Weighted clusters for the transverse-field Ising antiferromagnet on the simplex-decorated martini lattice, J = (1, 1, 1, 1, 1), h = 0.4

Spins 1/2 with Pauli matrices X, Y, Z sit on the infinite martini lattice with every site replaced by a fully connected group of sites, one for each of its bonds. Its 2D cell has twelve sites (A1 to A3, B1 to B6, C1 to C3), and C2(0,−1) is C2 shifted by (0,−1) cells. Each cell's 18 bonds form five symmetry classes:
class 1, J₁ = 1: A1–B1, A1–B3, A2–B2, A2–B4, A3–B5, A3–B6 (making three-site paths)
class 2, J₂ = 1: B1–B3, B2–B4, B5–B6 (making dimers)
class 3, J₃ = 1: C1–C2, C1–C3, C2–C3 (making triangles)
class 4, J₄ = 1: B1–B2, B3–B5, B4–B6 (making dimers)
class 5, J₅ = 1: A1–C2(0,−1), A2–C1, A3–C3(−1,0) (making dimers)
H = Σ J ZᵢZⱼ − h Σ Xᵢ counts each bond once, with h = 0.4. Bound the ground-state energy per site, e.

Bounds are rounded outwards (lower ones down, upper ones up). Gaps and percentages come from the printed numbers.

Let z₁, z₂, z₃, z₄, z₅ be the means of ⟨ZZ⟩ over each class and x(A), x(B), x(C) those of ⟨X⟩ over each letter's sites. Then e = 0.5 z₁ + 0.25 z₂ + 0.25 z₃ + 0.25 z₄ + 0.25 z₅ − 0.1 x(A) − 0.2 x(B) − 0.1 x(C). A site's X term anticommutes with its half of its bonds, of norm 1.5 at an A site, 1.5 at a B site and 1.5 at a C site. Their squares add, so e ≥ −(1/4)√(0.4² + 1.5²) − (1/2)√(0.4² + 1.5²) − (1/4)√(0.4² + 1.5²) ≥ −1.5525.

Any state bounds e from above. These repeat a unit along the given cell vectors, perhaps with commuting or disjoint gates on top, so that interval arithmetic can evaluate them on the infinite lattice.
optimized unit | repeated by | e ≤
twelve unentangled spins | (1,0) (0,1) | −0.8937
twelve spins with 18 commuting gates exp(−iθSᶻSᶻ), one a bond, in local axes | (1,0) (0,1) | −0.9115
one 15-site and one 9-site cluster | (1,0) (1,−2) | −0.9150
one 15-site and one 9-site cluster joined by four 4-site gates | (1,0) (1,−2) | −0.9197

For Anderson's cluster bound, spread one cell's total couplings, 6 for z₁, 3 for z₂, 3 for z₃, 3 for z₄, 3 for z₅, −1.2 for x(A), −2.4 for x(B) and −1.2 for x(C), over the matching terms in a cluster, to make an operator W. Averaged over its symmetry copies, ⟨W⟩ = 12e in the ground state, so e ≥ λ/12 for its lowest eigenvalue λ. The weights can be tuned, and other terms added with weights that cancel over equivalent places, since neither changes that average. These are five of 35 clusters tried with tuned weights, each the best trade-off of bound and simplicity in its size range, except IV, picked as a weaker contrast:
I, A1 with its three neighbours and four further sites: A1, C2(0,−1), B1, B3, C1(0,−1), C3(0,−1), B2, B5
II, A1 with its three neighbours and six further sites: A1, C2(0,−1), B1, B3, C1(0,−1), C3(0,−1), B2, B5, A2(0,−1), A3(1,−1)
III, a class-1 bond with its three neighbours and six further sites: A1, B1, B3, C2(0,−1), B2, C3(0,−1), C1(0,−1), B4, A2, B5, A2(0,−1)
IV, a class-3 bond with its three neighbours and six further sites: C1, C2, C3, A2, A1(0,1), B4, B3(0,1), B6, B5(0,1), B5, B6(0,1)
V, a class-3 triangle with two of its three neighbours and eight further sites: C1, C2, C3, A2, A3(1,0), B2, B5(1,0), B4, B6(1,0), B1, B3(1,0), B3, B1(1,0)

The table has certified lower bounds on e, with the number of free weights in brackets. The gap is from a row's best bound to the best trial state's energy, relative to that energy's magnitude, 0.9197.
cluster | sites | bonds by class | equal weights | tuned weights | added pair terms | added three-site terms | gap | seconds
I | 8 | 2+1+3+2+1 | −0.9605 | −0.9319 (3) | −0.9318 (5) | −0.9310 (7) | 1.2% | 0.3
II | 10 | 2+1+3+2+3 | −0.9405 | −0.9308 (5) | −0.9303 (18) | −0.9302 (64) | 1.1% | 4
III | 11 | 4+2+3+2+2 | −0.9717 | −0.9291 (16) | −0.9278 (83) | not run | 0.88% | 21
IV | 11 | 2+2+3+2+2 | −1.3960 | −1.3696 (4) | −1.3696 (9) | not run | 49% | 1
V | 13 | 4+4+3+2+2 | −1.1561 | −0.9333 (7) | −0.9307 (28) | not run | 1.2% | 24
On III, tuned weights close 82% of the gap from −0.9717 and added pair terms 2.5%. The 10 sites of II beat the 11 of IV by 0.4394.

Number the sites of I from 1 to 8. Each row's terms share its weight evenly.
for | terms | equal weight | mean in a ground state of that W | tuned weight
z₁ | 1–3, 1–4 | 6 | −0.349 | 6
z₂ | 3–4 | 3 | −0.288 | 3
z₃ | 2–5, 2–6 | 2 | −0.409 | 2.11
z₃ | 5–6 | 1 | −0.135 | 0.89
z₄ | 3–7, 4–8 | 3 | −0.827 | 3
z₅ | 1–2 | 3 | −0.927 | 3
x(A) | 1 | −1.2 | 0.332 | −1.2
x(B) | 3, 4 | −1.2 | 0.451 | −1.95
x(B) | 7, 8 | −1.2 | 0.549 | −0.45
x(C) | 2 | −0.4 | 0.273 | −1.2
x(C) | 5, 6 | −0.8 | 0.803 | 0
Equal weights let z₃ be −0.409 on 2–5 but −0.135 on the equivalent 5–6. Tuning gives these two terms the weights 1.1 and 0.89, and both means become −0.326 in a mixture of the tuned W's lowest states. With these rounded weights, interval Cholesky factorization proves W ≥ −11.1835, so e ≥ −0.9320. The table's −0.9319 comes from a separate certificate, with the weights tuned to seven decimals.

The best lower bound is the table's entry for III with added pair terms, whose certificate isn't printed. So −0.9278 ≤ e ≤ −0.9197, which is 0.0260 to 0.0341 below the unentangled state's −0.8937. Diagonalizing 12 sites with periods (1,0) (0,1) gives an uncertified −0.9265.
uncertified mean | optimum of cluster III | best trial state | difference × coefficient in e
z₁ | −0.3248 | −0.3360 | −0.0056
z₂ | −0.3260 | −0.3034 | 0.0057
z₃ | −0.3252 | −0.3240 | 0.0003
z₄ | −0.8597 | −0.8584 | 0.0003
z₅ | −0.8579 | −0.8691 | −0.0028
x(A) | 0.4356 | 0.3891 | 0.0047
x(B) | 0.4298 | 0.4242 | 0.0011
x(C) | 0.4356 | 0.3935 | 0.0042
The last column adds up to 0.0079, which differs from cluster III's gap of 0.0081 owing to rounding.

Retuning cluster III, without added terms, at other values of h gives these bounds, beside some of its uncertified means:
h | e ≥ | x(A) | x(B) | x(C)
0 | −0.8334 | 0.00 | 0.00 | 0.00
0.2 | −0.8592 | 0.25 | 0.25 | 0.26
0.6 | −1.0315 | 0.58 | 0.57 | 0.59
0.8 | −1.1578 | 0.68 | 0.68 | 0.69
1.2 | −1.4603 | 0.82 | 0.81 | 0.82
Used as a trial state at another h, the original ground state has energy e + (−0.25 x(A) − 0.5 x(B) − 0.25 x(C))(h − 0.4), which can't be below that row's bound. Since e ≤ −0.9197, h = 0.6 gives 0.25 x(A) + 0.5 x(B) + 0.25 x(C) ≤ (−1.0315 + 0.9197)/(−0.2) ≤ 0.559 and h = 0.2 gives 0.25 x(A) + 0.5 x(B) + 0.25 x(C) ≥ (−0.8592 + 0.9197)/0.2 ≥ 0.302.